A lower bound from overlapping impurity models for a 12-site piece of the triangular lattice in the Hubbard model

The sites, with one orbital each, lie on a triangular grid:

     1   2
   3   4       5
 6   7   8   9  10
      11  12

The 20 nearest-neighbour bonds are 1–2, 3–4, 6–7–8–9–10, 11–12, 1–3, 1–4, 2–4, 3–6, 3–7, 4–7, 4–8, 5–9, 5–10, 7–11, 8–11, 8–12 and 9–12. The Hamiltonian is H = −t Σ hᵢⱼ + U Σ nᵢ↑nᵢ↓, where hᵢⱼ = Σσ (c†ᵢσ cⱼσ + h.c.) hops along a bond. Here t = 1 and U = 2, so energies are in units of t.

We bound E₀, the lowest energy of this finite lattice model with 12 electrons, by writing H as small impurity models plus free electrons.

Bounds are rounded outwards (lower ones down, upper ones up). Gaps and their percentages come from the printed numbers.

The one-electron levels are −3.825, −2.592, −1.670, −1.150, 0.116, 0.390, 0.602, 1, 1.405, 1.661, 1.920 and 2.142, so 12 free electrons close a shell below a gap of 0.212. The best determinant found, which breaks spin symmetry with |n↑ − n↓| up to 0.62, gives −11.564 and a Lanczos vector of spin 0 over 853,776 determinants gives E₀ ≤ −12.196. The difference, 0.632, serves as the correlation energy.

Let P be the spin-summed density matrix of free electrons at a temperature τ. For τ = 1, the best of seven tried for single sites, the chemical potential is 0.22 and the occupations, each rounded from its full value, are 1.97, 1.89, 1.74, 1.59, 1.05, 0.91, 0.81, 0.63, 0.47, 0.38, 0.31 and 0.25. In P, site i is tied to just one other orbital, its bath fᵢ ∝ Σ Pᵢⱼcⱼ over j ≠ i. Since 2n↑n↓ = (n − 1)² + (n − 1), we take from H, for each site, the two-orbital piece (nᵢ − 1)² − vΣσ(c†ᵢσfᵢσ + h.c.) + a(nᵢ − 1) + b(Σσ f†ᵢσfᵢσ − 1), with fᵢ normalized. What remains has no interaction, and the lowest energies of all the parts add up to a lower bound, although the fᵢ overlap. A piece's lowest energy is taken over all electron numbers. Below, fᵢ is row i of 100P, rounded and without its smallest entries, for the first of the equivalent sites; v, a and b are tuned; and the slack is the piece's mean in the symmetry-averaged trial state less its bound.

sites | fᵢ ∝ | v | a | b | energy ≥ | slack
1 | 37c₂ + 33c₃ + 32c₄ − 8c₇ − 5c₆ − 5c₈ − 3c₁₁ | 0.54 | −0.4 | −0.46 | −0.6908 | 0.092
2 | 37c₁ + 34c₄ − 6c₃ − 6c₇ − 5c₆ − 2c₈ − 2c₁₁ | 0.42 | −0.48 | −0.31 | −0.4855 | 0.114
3 | 36c₆ + 33c₁ + 30c₇ + 27c₄ − 7c₈ − 6c₂ − 6c₁₁ − 3c₁₂ | 0.56 | −0.35 | −0.5 | −0.7305 | 0.102
4 | 34c₂ + 32c₁ + 30c₈ + 27c₃ + 27c₇ − 7c₆ − 6c₁₂ − 5c₁₁ − 2c₉ | 0.66 | −0.42 | −0.63 | −0.9204 | 0.081
5, 10 | 40c₁₀ + 36c₉ − 4c₈ − 4c₁₂ − 3c₁₁ | 0.52 | −0.27 | −0.47 | −0.6640 | 0.064
6 | 36c₃ + 35c₇ − 7c₄ − 6c₈ − 5c₁ − 5c₂ − 3c₁₁ − 2c₁₂ | 0.42 | −0.49 | −0.3 | −0.4836 | 0.110
7 | 35c₆ + 32c₁₁ + 30c₃ + 29c₈ + 27c₄ − 8c₁ − 6c₂ − 6c₉ − 6c₁₂ | 0.72 | −0.47 | −0.7 | −1.0332 | 0.059
8 | 32c₁₂ + 31c₉ + 31c₁₁ + 30c₄ + 29c₇ − 7c₃ − 6c₆ − 5c₁ − 4c₅ − 4c₁₀ − 2c₂ | 0.78 | −0.49 | −0.79 | −1.1554 | 0.080
9 | 36c₅ + 36c₁₀ + 34c₁₂ + 31c₈ − 6c₇ − 6c₁₁ − 2c₄ | 0.56 | −0.27 | −0.53 | −0.7430 | 0.108
11 | 34c₁₂ + 32c₇ + 31c₈ − 6c₃ − 6c₉ − 5c₄ − 3c₁ − 3c₅ − 3c₆ − 3c₁₀ − 2c₂ | 0.4 | −0.55 | −0.28 | −0.4566 | 0.133
12 | 34c₉ + 34c₁₁ + 32c₈ − 6c₄ − 6c₇ − 4c₅ − 4c₁₀ − 3c₃ − 2c₆ | 0.57 | −0.55 | −0.48 | −0.7507 | 0.072

The 12 pieces add up to at least −8.7777. H's one-body matrix less theirs has eigenvalues e = −0.2052, 0.3946, 0.6399, 0.7536, 0.7557, 0.7569, 0.7581, 0.7584, 1.2335, 1.4453, 1.7041 and 1.9350, and the remainder is Σ e(n − 1) over those orbitals. With 12 electrons Σ e(n − 1) is at least −4.739, so E₀ ≥ −4.739 − 8.7777 = −13.5167. The 12 pieces' slacks add up to 1.079, which is 82% of the 1.3207 between this and the upper bound. The pieces take so much hopping that the gap at the Fermi level shrinks from 0.212 to almost nothing in the remainder.

With P unrounded, τ sets how far the baths reach. A piece can also be a bond with its baths (orthogonalized to it and each other), any one-body terms and tuned shares of U. Each bound is found and verified in about 0.3 s for sites and 2.4 s for bonds, and gaps are shares of the correlation energy.

τ | neighbours' share of Σ Pᵢⱼ², i ≠ j | E₀ ≥ from 12 sites | gap | E₀ ≥ from 20 bonds | gap
0.1 | 81% | −14.145 | 308% | −12.933 | 117%
0.2 | 85% | −13.901 | 270% | −12.916 | 114%
0.3 | 87% | −13.771 | 249% | −12.919 | 114%
0.5 | 91% | −13.589 | 220% | −12.946 | 119%
0.7 | 94% | −13.515 | 209% | −12.947 | 119%
1 | 97% | −13.473 | 202% | −12.940 | 118%
2 | 99.5% | −13.504 | 207% | −13.003 | 128%

Without baths, the bounds and gaps are −17.182 (789%) for sites, −16.165 (628%) for bonds and −14.241 (324%) for triples. At best, −12.916 ≤ E₀ ≤ −12.196. At other U, the best of those temperatures give:

U | best determinant | E₀ ≤ | τ | E₀ ≥ from sites | gap | τ | E₀ ≥ from bonds | gap
0.5 | −15.934 | −15.986 | 0.1 | −16.267 | 540% | 0.1 | −16.089 | 198%
1 | −14.425 | −14.621 | 1 | −15.331 | 362% | 0.1 | −14.898 | 141%
4 | −6.946 | −8.452 | 2 | −10.844 | 159% | 2 | −9.787 | 89%
8 | −3.680 | −4.760 | 2 | −7.725 | 275% | 2 | −6.174 | 131%